Bounds on the spread of a 3π hole in HCCI

HCCI is linear, in the order H–C–C′–I along z. It has C–H = 1.07 Å, C–C′ = 1.21 Å and C′–I = 2.01 Å. Ĥ is the Coulomb Hamiltonian of 10 electrons (28 more are frozen) in 8 orbitals: 9σ² 3π⁴ 4π⁴ of Hartree–Fock (RHF) in def2-TZVP (whose core potential replaces a further 28 electrons, not counted in the labels), and the span of their 3 most occupied MP2 natural virtuals. Its rounded integrals define a finite-basis problem, not the continuum one. Energies are in eV, with totals counted from E(RHF) = −372.921 Eh. The Fock levels are 9σ −15.77, 3π −12.55, 4π −9.95, 10σ 5.50 and 5π 7.61. Percentages are uncertified weights of vectors in excitations i → a of the RHF determinant (only the largest are listed).

ψ is the lowest of 326 ¹A₁ states (in C₂v). An electron is suddenly removed from 3π. Bound the probability F(t) that the ion is left less than t above ψ, from k Lanczos steps on the normalized hole state. Their diagonal and off-diagonal elements a_k and b_k are fixed by its first 2k energy moments (ψ comes from an untimed, verified diagonalization). Bounds are rounded outwards. Widths are taken from the printed bounds; other table entries, intermediate steps and diagnostics use unrounded values.

The 3π spin orbital has occupation 0.9828, and its hole spreads over 602 ²B₂ states with mean a₁ = 12.983, against Koopmans' 12.55. The variance, b₁² = 3.388², is 30% 9σ 4π → 10σ, 26% 9σ 3π → 10σ and 18% 4π² → 5π. By Cantelli, F(9) ≤ 3.388²/(3.388² + 3.983²) ≈ 0.420 and F(21) ≥ 8.017²/(3.388² + 8.017²) ≈ 0.848.

With a₂ = 28.594 and b₂ = 7.283, the orthonormal polynomials at t = 15 are p₁ = 2.017/3.388 = 0.5953 and p₂ = (−13.594×0.5953 − 3.388)/7.283 = −1.5763. So a line at 15 can hold at most 1/(1 + 0.5953² + 1.5763²) ≈ 0.261. It does so when the Lanczos matrix is extended to 3×3 with the diagonal element 15 − 7.283×0.5953/(−1.5763) ≈ 17.8, which gives the rounded weights 0.7163 at 11.6, 0.2604 at 15 and 0.0233 at 32.7. By the Chebyshev–Markov–Stieltjes inequalities, its weight below t, without and with that line, encloses the true one: F(15) is in [0.716, 0.977]. No gap is needed.

The chain goes on with (a, b) = (38.8, 12.8), (40.6, 17.0), …, and 32 steps take 11 ms. The table bounds F(t), and its last row the most that any cell of a fine partition of the energy axis can hold:
t | k = 1 | k = 2 | k = 4 | k = 8 | k = 16 | k = 32
9 | [0, 0.420] | [0, 0.104] | [0, 0.009] | [0, 0.001] | [0, 0.001] | [0, 0.001]
11 | [0, 0.745] | [0, 0.447] | [0, 0.096] | [0, 0.022] | [0.002, 0.004] | [0.002, 0.003]
12 | [0, 0.923] | [0, 0.892] | [0, 0.799] | [0, 0.664] | [0.002, 0.061] | [0.002, 0.003]
13 | [0, 1] | [0.157, 0.974] | [0.668, 0.949] | [0.827, 0.939] | [0.927, 0.931] | [0.929, 0.930]
14 | [0.082, 1] | [0.526, 0.976] | [0.855, 0.951] | [0.897, 0.942] | [0.929, 0.931] | [0.929, 0.930]
15 | [0.261, 1] | [0.716, 0.977] | [0.896, 0.952] | [0.913, 0.945] | [0.929, 0.932] | [0.929, 0.930]
17 | [0.584, 1] | [0.853, 0.980] | [0.920, 0.957] | [0.925, 0.952] | [0.929, 0.940] | [0.935, 0.937]
21 | [0.848, 1] | [0.921, 0.988] | [0.933, 0.976] | [0.937, 0.971] | [0.948, 0.962] | [0.956, 0.957]
any one line | ≤ 1 | ≤ 0.97 | ≤ 0.95 | ≤ 0.94 | ≤ 0.93 | ≤ 0.93

Diagonalization (uncertified) finds the main lines 0.93 at 12.15 (87% 3π hole), 0.015 at 19.33 (44% 4π² → 5π), 0.0097 at 24.28 (29% 3π 4π → 5π) and 0.0086 at 24.50 (36% 9σ 3π → 10σ). By k = 32, at least 7% of the 3π hole is provably outside its strongest line.

For each hole, the same bounds on F at a window's two ends bound the weight in it:
hole | occupation | a₁ | b₁ | k | heaviest Ritz line | window | weight in it
9σ | 0.987 | 16.08 | 2.77 | 32 | 0.947 at 15.57 | 14 to 18 | [0.962, 0.963]
3π | 0.983 | 12.98 | 3.39 | 32 | 0.928 at 12.15 | 10 to 14 | [0.927, 0.928]
4π | 0.986 | 10.24 | 2.88 | 32 | 0.972 at 9.77 | 8 to 12 | [0.971, 0.972]